Testing eight moments of four fermion modes

The c are fermion operators, and n = c†c. Does any state have these means?
  (a) ⟨n₂⟩ = 0.2, ⟨n₄⟩ = 0.54, ⟨n₁n₂⟩ = 0.04, ⟨n₂n₃⟩ = 0.16, ⟨n₂n₄⟩ = 0.2, ⟨n₂c†₁c₃⟩ = 0.08, ⟨n₄c†₁c₂⟩ = 0, ⟨n₄c†₂c₃⟩ = 0.1
  (b) ⟨n₂⟩ = 0.56, ⟨n₄⟩ = 0.44, ⟨n₁n₂⟩ = 0.36, ⟨n₂n₃⟩ = 0.26, ⟨n₂n₄⟩ = 0.04, ⟨n₂c†₁c₃⟩ = −0.24, ⟨n₄c†₁c₂⟩ = −0.12, ⟨n₄c†₂c₃⟩ = 0.06
  (c) ⟨n₂⟩ = 0.78, ⟨n₄⟩ = 0.52, ⟨n₁n₂⟩ = 0.26, ⟨n₂n₃⟩ = 0.26, ⟨n₂n₄⟩ = 0.46, ⟨n₂c†₁c₃⟩ = −0.46, ⟨n₄c†₁c₂⟩ = 0.1, ⟨n₄c†₂c₃⟩ = −0.14
  (d) ⟨n₂⟩ = 0.3, ⟨n₄⟩ = 0.54, ⟨n₁n₂⟩ = 0.1, ⟨n₂n₃⟩ = 0.06, ⟨n₂n₄⟩ = 0.14, ⟨n₂c†₁c₃⟩ = −0.2, ⟨n₄c†₁c₂⟩ = −0.12, ⟨n₄c†₂c₃⟩ = 0.06

(a) For A = x₁·c†₁c₂ + x₂·n₂ + x₃·c†₃c₂ + x₄·n₄ with real x, every state has ⟨A†A⟩ = xᵀMx ≥ 0 (the G condition). Here Mᵢⱼ is the real part of ⟨Oᵢ†Oⱼ⟩, for the operators O in A. The given means are real, so the adjoint of each operator has the same mean:
  M₁₁ = ⟨n₂⟩ − ⟨n₁n₂⟩; M₁₂ = 0; M₁₃ = −⟨n₂c†₁c₃⟩; M₁₄ = ⟨n₄c†₁c₂⟩
  M₂₂ = ⟨n₂⟩; M₂₃ = 0; M₂₄ = ⟨n₂n₄⟩
  M₃₃ = ⟨n₂⟩ − ⟨n₂n₃⟩; M₃₄ = ⟨n₄c†₂c₃⟩
  M₄₄ = ⟨n₄⟩
With the given numbers, M = [[0.16, 0, −0.08, 0], [0, 0.2, 0, 0.2], [−0.08, 0, 0.04, 0.1], [0, 0.2, 0.1, 0.54]]. No principal 2 × 2 minor is negative. Completing squares,
  50xᵀMx = 10(x₂ + x₄)² + 2(2x₁ − x₃)² + (1/17)(5x₃ + 17x₄)² − (25/17)x₃².

The squared forms are independent, so a negative coefficient makes xᵀMx negative for some x, and no state has these means. For example, A = n₂ − n₄ + c†₁c₂ + 2c†₃c₂ demands 6⟨n₂⟩ + ⟨n₄⟩ − ⟨n₁n₂⟩ − 4⟨n₂n₃⟩ − 2⟨n₂n₄⟩ − 4⟨n₂c†₁c₃⟩ − 2⟨n₄c†₁c₂⟩ − 4⟨n₄c†₂c₃⟩ ≥ 0, but 6·0.2 + 0.54 − 0.04 − 4·0.16 − 2·0.2 − 4·0.08 − 4·0.1 = −0.06.

(b) With the given numbers, M = [[0.2, 0, 0.24, −0.12], [0, 0.56, 0, 0.04], [0.24, 0, 0.3, 0.06], [−0.12, 0.04, 0.06, 0.44]]. Completing squares,
  50xᵀMx = (1/7)(14x₂ + x₄)² + (2/5)(5x₁ + 6x₃ − 3x₄)² + (3/5)(x₃ + 17x₄)² − (1086/7)x₄².

No state has these means: A = n₄ + 2c†₁c₂ − c†₃c₂ demands 5⟨n₂⟩ + ⟨n₄⟩ − 4⟨n₁n₂⟩ − ⟨n₂n₃⟩ + 4⟨n₂c†₁c₃⟩ + 4⟨n₄c†₁c₂⟩ − 2⟨n₄c†₂c₃⟩ ≥ 0, but 5·0.56 + 0.44 − 4·0.36 − 0.26 + 4·(−0.24) + 4·(−0.12) − 2·0.06 = −0.02.

(c) With the given numbers, M = [[0.52, 0, 0.46, 0.1], [0, 0.78, 0, 0.46], [0.46, 0, 0.52, −0.14], [0.1, 0.46, −0.14, 0.52]]. Completing squares,
  50xᵀMx = (1/39)(39x₂ + 23x₄)² + (1/26)(26x₁ + 23x₃ + 5x₄)² + (3/1274)(49x₃ − 99x₄)² − (22177/1911)x₄².

No state has these means: A = n₂ − 2n₄ + 2c†₁c₂ − 2c†₃c₂ demands 9⟨n₂⟩ + 4⟨n₄⟩ − 4⟨n₁n₂⟩ − 4⟨n₂n₃⟩ − 4⟨n₂n₄⟩ + 8⟨n₂c†₁c₃⟩ − 8⟨n₄c†₁c₂⟩ + 8⟨n₄c†₂c₃⟩ ≥ 0, but 9·0.78 + 4·0.52 − 4·0.26 − 4·0.26 − 4·0.46 + 8·(−0.46) − 8·0.1 + 8·(−0.14) = −0.42.

(d) With the given numbers, M = [[0.2, 0, 0.2, −0.12], [0, 0.3, 0, 0.14], [0.2, 0, 0.24, 0.06], [−0.12, 0.14, 0.06, 0.54]]. Completing squares,
  50xᵀMx = (1/15)(15x₂ + 7x₄)² + (2/5)(5x₁ + 5x₃ − 3x₄)² + (1/2)(2x₃ + 9x₄)² − (611/30)x₄².

No state has these means: A = n₄ + 2c†₁c₂ − 2c†₃c₂ demands 8⟨n₂⟩ + ⟨n₄⟩ − 4⟨n₁n₂⟩ − 4⟨n₂n₃⟩ + 8⟨n₂c†₁c₃⟩ + 4⟨n₄c†₁c₂⟩ − 4⟨n₄c†₂c₃⟩ ≥ 0, but 8·0.3 + 0.54 − 4·0.1 − 4·0.06 + 8·(−0.2) + 4·(−0.12) − 4·0.06 = −0.02.